The lowest ⁴P° level of Fe²³⁺, by projecting the repulsion

Fe²³⁺ has three electrons around a clamped point nucleus of charge Z = 26. In the continuum, H = Σᵢ(pᵢ²/2 − 26/rᵢ) + Σᵢ<ⱼ 1/rᵢⱼ hartree. The sector ⁴P° has spin 3/2, L = 1 and odd parity, with multiplets at E₁ ≤ E₂ ≤ …. Enclose E₁.

Bounds and ranges are rounded outwards (lower ends down, upper ends up), with the blocks' levels rounded down. The shares kept and each step's gap come from the printed numbers.

Without repulsion the orbitals lie at −338/n², and ⁴P° begins with 1s2s2p at −507; 1s2s3p, 1s2p3s and 1s2p3d at −460.056. So E₁ ≥ −507. As Z → ∞ the lowest level becomes 1s2s2p. The hydrogenic Slater integrals of 1s2s2p, in units of Z, are F⁰ = 17/81, G⁰ = 16/729 for 1s2s; F⁰ = 59/243, G¹ = 112/2187 for 1s2p; F⁰ = 83/512, G¹ = 45/512 for 2s2p.

For a projector P on pair functions, Cauchy–Schwarz gives 1/r₁₂ ≥ P(P r₁₂ P)⁻¹P (Bazley). With a single function this replaces ⟨1/r₁₂⟩ by 1/⟨r₁₂⟩. At Z = 26 the three pairs of 1s2s2p ⁴P° are:
pair | number | ⟨1/r₁₂⟩ | ⟨r₁₂⟩ | share kept
1s2s ³S | 1 | F⁰ − G⁰ = 4.886 | 0.2408 | 85%
1s2p ³P° | 1 | F⁰ − G¹/3 = 5.869 | 0.2070 | 82%
2s2p ³P° | 1 | F⁰ − G¹/3 = 3.453 | 0.3425 | 85%
Summed over pairs, that keeps 11.9 of a repulsion of 14.2.

Let P cover all pairs from 1s–2s, 2p, so that an electron outside this set feels no repulsion. Lower all omitted orbitals of each l to the first of them, written for instance ≥3p (Fox). This comparison Hamiltonian splits into blocks. The inner block, with all three in the set, has one state, at −495.045. The others have infinitely degenerate levels. Here are the lowest few, one for each symmetry of the core, which is named by its largest component:
1s2s ³S + ≥3p: −418.348 − 338/9 ≥ −455.904
1s2p ³P° + ≥3s: −417.637 − 338/9 ≥ −455.193
1s + ≥3s, ≥3p: −338.000 − 338/9 − 338/9 ≥ −413.112
No such block undercuts −495.045, so E₁ ≥ −495.045.

Next we add hydrogenic shells or compact orbitals r^(l+j) exp(−20.8r), j = 0, 1, …, whose one-electron levels are also replaced by lower bounds. Compact (1,1) means one s and one p in all. At each step E₁ lies above the lesser of the two block columns, and below full CI in the same orbitals, all verified in interval arithmetic. Gaps are relative to 13.966, the best CI energy's rise above −507, and times leave out the integrals and the other moves.
step | added | states | inner block's lowest level | lowest other block | CI | gap | seconds | other moves tried, and their gaps
1 | 1s–2s, 2p | 1 | −495.045 | ³S + ≥3p at −455.904 | −492.791 | 16% | 0.03 | –
2 | compact (1,1) | 8 | −493.638 | ³S + ≥3p at −455.358 | −492.898 | 5.3% | <0.01 | 3s, 3p: 12%
3 | compact (2,2,1) | 42 | −493.200 | ³S + ≥3p at −455.260 | −493.003 | 1.4% | 0.01 | 3s, 3p: 4.0%
4 | compact (3,3,2,1) | 149 | −493.112 | ³S + ≥3p at −455.238 | −493.029 | 0.59% | 0.02 | 3s, 3p: 1.1%; 3d: 1.4%
5 | compact (5,4,3,2) | 433 | −493.082 | ³S + ≥3p at −455.230 | −493.034 | 0.34% | 0.05 | 3s, 3p: 0.54%; 3d: 0.57%
6 | compact (7,6,5,4,3) | 2066 | −493.057 | ³S + ≥3p at −455.224 | −493.034 | 0.16% | 0.1 | 3s, 3p: 0.34%; 3d: 0.33%
7 | 3d | 2398 | −493.056 | ³S + ≥3p at −455.223 | −493.034 | 0.16% | 0.2 | 3s, 3p: 0.16%
Thus −493.056 ≤ E₁ ≤ −493.034, from step 7.

These diagnostics are uncertified, and use unrounded values. The last CI state's repulsion of 13.7 comes mainly from the pair symmetries below. The fourth column is the share that the projection misses in each step's own CI state. The last is how far the lowest inner level, whichever state that then is, falls if this symmetry's repulsion is dropped.
symmetry | pairs | repulsion | missed at steps 1–7 | fall
³P° | 2.00 | 8.97 | 16%, 4.4%, 1.2%, 0.61%, 0.39%, 0.18%, 0.17% | 9.11
³S | 1.00 | 4.75 | 15%, 2.2%, 0.73%, 0.41%, 0.25%, 0.12%, 0.11% | 4.79
In all 0.021 is missed, 75% of it in ³P° pairs, against a last gap of 0.022. Traces aside, the CI state (in brackets, the inner block's) has 2.000 (2.000) s and 1.000 (1.000) p electrons, and in unscreened orbitals it includes 99.6% (99.6%) 1s2s2p.

The ⁴P° continuum starts at the lowest ³S level of Fe²⁴⁺, which a separate calculation puts in [−417.662, −417.661]. So E₁ is bound by 75.372 to 75.395 hartree (2050.97 to 2051.61 eV). With the inner block's next level in place of its lowest, the lower bound on E₂ first clears −493.034 at step 1, with −455.904, and reaches −455.223 at step 7, which proves E₂ − E₁ ≥ 37.811.

Beyond first order, Δ = E₁ + (3/4)Z² − 0.54647Z lies in [−0.265, −0.242]. Projection and CI at other charges give:
Si¹¹⁺, Z = 14 (1s–2s, 2p, 3d + 25 compact): E₁ in [−139.604, −139.593], Δ in [−0.255, −0.243]
Ar¹⁵⁺, Z = 18 (1s–2s, 2p, 3d + 25 compact): E₁ in [−233.421, −233.407], Δ in [−0.258, −0.243]